Relaxation of a shock in a biased exclusion process with up to 3 particles a site

A particle hops from a site with a to a neighbour with b at rate u(a)v(b) times 3/4 to the right and 1/4 to the left, where u(1…3) = 2, 1, 1 and v(0…2) = 3, 2, 2. Detailed balance makes minus the generator similar to a symmetric H = Σhᵢ on the infinite chain. Bound Δ, the infimum of its positive spectrum over finite changes to the empty chain, the full chain and the kink that is empty on the left and full on the right.

All bounds are rounded outwards (lower ones down, upper ones up). The percentage width comes from the printed bounds, as does the percentage after “more than”, which is rounded up.

By occupations, minus the generator has these nonzero blocks on one bond:
01 10: [[3,−3], [−9,9]]/2, eigenvalues 0, 6
02 11 20: [[3,−3,0], [−12,16,−4], [0,−9,9]]/4, eigenvalues 0, 7/4, 21/4
03 12 21 30: [[3,−3,0,0], [−12,14,−2,0], [0,−6,10,−4], [0,0,−9,9]]/4, characteristic polynomial x(16x³ − 144x² + 371x − 222), eigenvalues 0, 0.855, 3.47, 4.67
13 22 31: [[1,−1,0], [−3,4,−1], [0,−3,3]]/2, characteristic polynomial x(4x² − 16x + 13), eigenvalues 0, (4 − √3)/2, (4 + √3)/2
23 32: [[1,−1], [−3,3]]/2, eigenvalues 0, 2
The largest eigenvalue of any block is at most 6. The slowest blocks on two bonds are
002 011 020 101 110 200: [[3,−3,0,0,0,0], [−12,22,−4,−6,0,0], [0,−9,12,0,−3,0], [0,−18,0,24,−6,0], [0,0,−12,−18,34,−4], [0,0,0,0,−9,9]]/4, eigenvalues 0, 1.38, 2.25, 4.10, 7.21, …
3 particles: eigenvalues 0, 0.814, 1.44, 2.58, 2.87, …
4 particles: eigenvalues 0, 0.909, 1.40, 2.14, 2.33, …
5 particles: eigenvalues 0, 0.875, 1.58, 1.85, 2.12, …
6 particles: eigenvalues 0, 0.662, 1.21, 1.61, 1.99, …
133 223 232 313 322 331: [[1,−1,0,0,0,0], [−3,5,−1,−1,0,0], [0,−3,4,0,−1,0], [0,−3,0,4,−1,0], [0,0,−3,−3,7,−1], [0,0,0,0,−3,3]]/2, characteristic polynomial x(x − 2)(2x² − 8x + 5)(2x² − 12x + 13), eigenvalues 0, (4 − √6)/2, (6 − √10)/2, 2, (4 + √6)/2, …
233 323 332: [[1,−1,0], [−3,4,−1], [0,−3,3]]/2, characteristic polynomial x(4x² − 16x + 13), eigenvalues 0, (4 − √3)/2, (4 + √3)/2

Upper bounds. A lone particle or hole has the band w(1 − (√3/2)cos k), with w = 6 or 2, so Δ ≤ 0.267950. A kink's sector has exactly one zero mode, so by min–max the second level of any truncation is at least Δ. The configurations …0033…, …001233…, …0010233…, …002133…, …0013233… give [[3,−3,0,0,0], [−12,22,−6,−2,−2], [0,−18,29,0,0], [0,−6,0,15,0], [0,−6,0,0,16]]/4, whose lowest level is about 0.181 and whose second is at most 3.05. A droplet, a few particles in the empty chain or holes in the full one, has no zero mode, so its first level counts. It is taken up to translation, at k = 0. Keeping more and more configurations:
sector of | configurations kept | Δ ≤ | seconds, including any abandoned larger truncations
…0033… | 5, 22, 198 | 3.05, 1.09, 0.506 | 0.6
…00133… | 7, 27, 232 | 1.97, 1.05, 0.513 | 0.8
…00233… | 7, 27, 232 | 1.95, 1.04, 0.524 | 0.7
…00200… | 3, 5, 9, 15, 31 | 1.49, 1.25, 1.19, 1.18, 1.18 | 0.04
…00300… | 6, 15, 45, 120, 496 | 1.66, 1.43, 1.36, 1.36, 1.36 | 1
…003100… | 10, 31, 122, 441 | 2.80, 1.74, 1.58, 1.57 | 1
…33133… | 3, 5, 9, 15, 31 | 0.727, 0.571, 0.514, 0.502, 0.501 | 0.05
…33033… | 6, 15, 45, 120, 496 | 1.02, 0.804, 0.721, 0.705, 0.704 | 1
…330233… | 10, 31, 122, 441 | 1.51, 1.09, 0.938, 0.902 | 1

Lower bounds. Let εₘ be the least nonzero level of m consecutive terms with open ends. Terms more than 1 apart commute, so their products are ≥ 0, and ‖h‖ ≤ 6. Squaring the block and adding its translates, as Knabe did, then gives Δ ≥ (mεₘ − 6)/(m − 1), which no length below makes positive. More flexibly, a semidefinite program makes Σᵢⱼhᵢhⱼ/(m − |i − j|) − γΣhᵢ/m + Y⊗1 − 1⊗Y ≥ 0 on the block, where Y acts on the excited states of m − 1 terms, within each class of strings that they connect. Over all translates Y cancels and only distant products are missing, so H² ≥ γH and Δ ≥ γ.
m | largest matrix | εₘ ≥ | particles in it | unknowns in Y | γ | seconds
2 | 12 | 0.6617 | 6 | 14 | 0.243 | 0.06
3 | 44 | 0.5435 | 9 | 258 | 0.267949 | 0.3
4 | 155 | 0.4684 | 12 | – | not run | 0.09
5 | 580 | 0.4192 | 15 | – | not run | 1

What mattered at m = 3. Each version of that inequality is limited by a worst block state (uncertified), whose products at distance 0, 1, … add up to about the best γ, in units of its energy. With Y = 0 it has 14, 41, 45% of its energy on successive terms, whereas Y forces equal shares.
version | % of its energy in the leading parts of h, by particles n on the bond | products by distance | γ
Y = 0 | n = 3: 42, n = 1: 30, n = 2: 28 | 3.103, −3.197, 0.0003 | none
no products beyond distance 1 | n = 5: 100 | 2.000, −1.732 | 0.267949
full | n = 5: 100 | 2.000, −1.732, ≈0 | 0.267949

So 0.267949 ≤ Δ ≤ 0.267950, a width of under 0.001% of the upper bound. No kink or droplet has a positive level more than 0.00038% below the lower of the lone particle's and hole's bands.